Effective mass along ∇y from the ground state's density, in a centred rectangular lattice with plane group c2mm

In the infinite continuum, H = −∇² + (∇²√ρ)/√ρ has ground state √ρ, where

ρ = 1 + 0.4 C₁ + 0.6 C₂
C₁ = cos 2x
C₂ = cos 3x cos y

The coordinates are the phases of the reciprocal basis vectors, in which ∇² = ∂x² + 1.5∂y². For small k along ∇y the lowest band is φ|k|². Bound φ = m/m*, which is also a mean-field condensate's superfluid fraction at this density.

Bounds are rounded outwards (lower ones down, upper ones up). Percentages come from the printed numbers.

For periodic u, the state √ρ exp(iκ(y + u)) has energy κ²J, where J = ⟨ρ|∇(y + u)|²⟩ is a mean over the cell. The best u is exact to order κ², so φ = min J/1.5. Subdivision and a term-by-term estimate prove 0.16 ≤ ρ ≤ 2, so φ ≥ 0.16. By Cauchy–Schwarz, any conserved current also gives a lower bound. A uniform one gives φ ≥ 1/⟨1/ρ⟩ ≥ 0.76, and straight streamlines (Leggett) the mean of each line's harmonic mean, φ ≥ 0.89. At fixed y, ρ averages to 1, so no u(y) improves on φ ≤ 1.

Any u has a residual r = ∇·ρ∇(y + u), and correcting it would lower J by exactly ⟨r (−∇·ρ∇)⁻¹ r⟩. Replacing ρ there by its extremes puts the minimum between J − R/0.16 and J − R/2, where R = ⟨r (−∇²)⁻¹ r⟩. These five waves are needed, with −∇²f = tf:

wave | t | mean square
f₁ = cos 3x sin y | 10.5 | 1/4
f₂ = cos x sin y | 2.5 | 1/4
f₃ = sin 2y | 6 | 1/2
f₄ = cos 5x sin y | 26.5 | 1/4
f₅ = cos 6x sin 2y | 42 | 1/4

∇y·∇C₁ = 0 and ∇y·∇C₂ = −1.5 f₁. So u = 0 has r = −0.9 f₁ and R = 0.9²×(1/4)/10.5 ≈ 0.01929, giving 0.919 ≤ φ ≤ 0.994. Next vary u in f₁.

−∇·(C₁∇f₁) = (9/4) f₂ + (33/4) f₄
−∇·(C₂∇f₁) = (3/4) f₃ + (21/4) f₅

With coefficient c₁, J = 1.5 + 0.45 c₁ + 2.625 c₁². Near its minimum, u = −0.086 f₁ has J ≈ 1.480715 and
r = 0.003 f₁ + 0.0774 f₂ + 0.0387 f₃ + 0.2838 f₄ + 0.2709 f₅.
Then R ≈ 0.00192 (its largest parts being 40% from f₄, 31% from f₂ and 23% from f₅), so 0.9791 ≤ φ ≤ 0.9866. The best u has the symmetry of ∇y·∇ρ, and all such waves up to a cutoff give:

symmetrized waves in u | J/1.5 ≤ | φ ≥ | φ ≤ | width/(1 − φ) | time
4 with t ≤ 10.5 | 0.9867 | 0.9811 | 0.9863 | 36% | 2 ms
9 with t ≤ 26.5 | 0.9861 | 0.9835 | 0.9859 | 17% | 1 ms
21 with t ≤ 62.5 | 0.98563 | 0.98507 | 0.98559 | 3.6% | 5 ms
47 with t ≤ 150 | 0.985509 | 0.985486 | 0.985508 | 0.15% | 1 ms
105 with t ≤ 330 | 0.98550348 | 0.98550273 | 0.98550342 | 0.0048% | 2 ms
232 with t ≤ 726 | 0.98550329 | 0.98550327 | 0.98550329 | 0.00014% | 14 ms

So 1.01470995 ≤ m*/m ≤ 1.01470998. Second order in ρ − 1 gives 1 − 0.01929/1.5, which is provably too high, by about 11% of 1 − φ. Along ∇x, φ lies in [0.8034, 0.8035], so that direction is heavier.

Changing the modulation gives:

ρ | second order | certified φ
1 + 0.2 C₁ + 0.3 C₂ | 0.9968 | [0.9967, 0.9968]
1 + 0.6 C₂ | 0.9871 | [0.9867, 0.9868]
1 + 0.4 C₁ | 1 | 1